Li²⁺ in a spherical cavity with a screening cloud: hypervirial bounds

In atomic units, H = −½∇² − 3/r + 3 − r² acts in the 3D continuum region r < 1, with ψ = 0 at r = 1. The terms after the first two are the potential of a uniform cloud of charge −2 that fills the ball. Use moments of the density to locate E, the lowest level with ℓ = 0, and its force on the wall at r = R = 1, meaning −∂E/∂R at fixed potential. Levels are counted within that sector.

Bounds, including intermediate ones, are rounded outwards (lower ones down, upper ones up). Gaps come from the printed numbers.

With r = x and e = 2E, u = r × (radial function) obeys −u″ + Qu = eu, where Q = −6/x + 6 − 2x². Let ∫u² dx = 1 and w = u′(1)². For g(0) = 0, the commutator with g∂ + ∂g gives ⟨Dg⟩ = g(1)w, where Dg = ½g‴ + 2(e − Q)g′ − Q′g. So
  g = x: w = 2e + 6⟨1/x⟩ − 12 + 8⟨x²⟩
  g = x²: w = 4e⟨x⟩ + 18 − 24⟨x⟩ + 12⟨x³⟩
  g = x³: w = 6e⟨x²⟩ + 3 + 30⟨x⟩ − 36⟨x²⟩ + 16⟨x⁴⟩
  g = x⁴: w = 8e⟨x³⟩ + 12⟨x⟩ + 42⟨x²⟩ − 48⟨x³⟩ + 20⟨x⁵⟩
  g = x⁵: w = 10e⟨x⁴⟩ + 30⟨x²⟩ + 54⟨x³⟩ − 60⟨x⁴⟩ + 24⟨x⁶⟩
  g = x⁶: w = 12e⟨x⁵⟩ + 60⟨x³⟩ + 66⟨x⁴⟩ − 72⟨x⁵⟩ + 28⟨x⁷⟩
  g = x⁷: w = 14e⟨x⁶⟩ + 105⟨x⁴⟩ + 78⟨x⁵⟩ − 84⟨x⁶⟩ + 32⟨x⁸⟩
  g = x⁸: w = 16e⟨x⁷⟩ + 168⟨x⁵⟩ + 90⟨x⁶⟩ − 96⟨x⁷⟩ + 36⟨x⁹⟩
If Dg > 0 inside and g(1) ≤ 0, the two sides have opposite signs, so no level has that e. Dg is linear in e, so checking two energies excludes all between. The windows below are placed knowing the levels, from local-energy bounds.

The terms 3 − r² are at least 2. Removing the wall at r = 1 lowers every level, to the Coulomb level n = 1, so E ≥ −3²/(2·1²) + 2 = −2.500. The search therefore starts at e = −5.

g = x − 18x² + 68x³ − 127x⁴ + 133x⁵ − 75x⁶ + 18x⁷ has g(1) = 0 and
  x·Dg = e(2x − 72x² + 408x³ − 1016x⁴ + 1330x⁵ − 900x⁶ + 252x⁷) + 6 − 132x + 948x² − 3784x³ + 8562x⁴ − 9952x⁵ + 4264x⁶ + 1680x⁷ − 2100x⁸ + 576x⁹.
At e = −5 that is 6 − 142x + 1308x² − 5824x³ + 13642x⁴ − 16602x⁵ + 8764x⁶ + 420x⁷ − 2100x⁸ + 576x⁹, which stays above 0.16 on 0 < x < 1, coming closest near x = 0.12.
At e = −4.5 that is 6 − 141x + 1272x² − 5620x³ + 13134x⁴ − 15937x⁵ + 8314x⁶ + 546x⁷ − 2100x⁸ + 576x⁹, which stays above 0.018 on 0 < x < 1, coming closest near x = 0.13.
This excludes −5 ≤ e ≤ −4.5.

g = 7x − 186x² + 803x³ − 1710x⁴ + 2151x⁵ − 1633x⁶ + 695x⁷ − 127x⁸ has g(1) = 0 and
  x·Dg = e(14x − 744x² + 4818x³ − 13680x⁴ + 21510x⁵ − 19596x⁶ + 9730x⁷ − 2032x⁸) + 42 − 1023x + 8034x² − 36142x³ + 98022x⁴ − 151015x⁵ + 116250x⁶ − 18186x⁷ − 33532x⁸ + 22240x⁹ − 4572x¹⁰.
At e = −4.5 that is 42 − 1086x + 11382x² − 57823x³ + 159582x⁴ − 247810x⁵ + 204432x⁶ − 61971x⁷ − 24388x⁸ + 22240x⁹ − 4572x¹⁰, which stays above 0.24 on 0 < x < 1, coming closest near x = 0.49.
At e = −3.5 that is 42 − 1072x + 10638x² − 53005x³ + 145902x⁴ − 226300x⁵ + 184836x⁶ − 52241x⁷ − 26420x⁸ + 22240x⁹ − 4572x¹⁰, which stays above 0.053 on 0 < x < 1, coming closest near x = 0.36.
This excludes −4.5 ≤ e ≤ −3.5.

g = x − 56x² + 309x³ − 673x⁴ + 729x⁵ − 402x⁶ + 92x⁷ has g(1) = 0 and
  x·Dg = e(2x − 224x² + 1854x³ − 5384x⁴ + 7290x⁵ − 4824x⁶ + 1288x⁷) + 6 − 93x + 2538x² − 17512x³ + 46878x⁴ − 55668x⁵ + 22660x⁶ + 9768x⁷ − 11256x⁸ + 2944x⁹.
At e = 5 that is 6 − 83x + 1418x² − 8242x³ + 19958x⁴ − 19218x⁵ − 1460x⁶ + 16208x⁷ − 11256x⁸ + 2944x⁹, which stays above 0.15 on 0 < x < 1, coming closest near x = 0.43.
At e = 10 that is 6 − 73x + 298x² + 1028x³ − 6962x⁴ + 17232x⁵ − 25580x⁶ + 22648x⁷ − 11256x⁸ + 2944x⁹, which stays above 2.1 on 0 < x < 1, coming closest near x = 0.10.
This excludes 5 ≤ e ≤ 10.

Local-energy bounds show that the lowest level is the only one between e = −3.5 and 5, with the next Δ ≈ 27.3 higher. For each degree of g, linear programs extend chains of excluded windows inwards from those two values until the steps become small, each aimed part of the way to the known level and checked exactly. On what is left, any g with g(1) = 1 puts w between the extremes of Dg.
degree | new windows | e ≥ | e ≤ | gap/Δ | w ≥ | w ≤ | seconds
4 | 0 | −3.5 | 5.0 | 0.31 | 3 | 19 | 0.06
6 | 0 | −3.5 | 5.0 | 0.31 | 5 | 19 | 0.08
8 | 8 | −3.2 | 0.6 | 0.14 | 5.5 | 10.0 | 0.2
10 | 20 | −2.5 | −1.2 | 0.048 | 6.2 | 7.7 | 0.5
12 | 22 | −2.34 | −1.70 | 0.023 | 6.41 | 7.09 | 0.7
14 | 8 | −2.24 | −1.71 | 0.019 | 6.51 | 7.08 | 0.5
16 | 4 | −2.19 | −1.73 | 0.017 | 6.57 | 7.06 | 0.4
The best of these give −1.10 ≤ E ≤ −0.86, and the force w/(2R³) = w/2 lies between 3.28 and 3.53.

The eigenfunction has e ≈ −1.996, ⟨1/x⟩ ≈ 3.5486, ⟨x⟩ ≈ 0.38850 and ⟨x²⟩ ≈ 0.18418 (uncertified), so the first relation reads w ≈ −3.992 + 21.292 − 12.000 + 1.473 ≈ 6.77.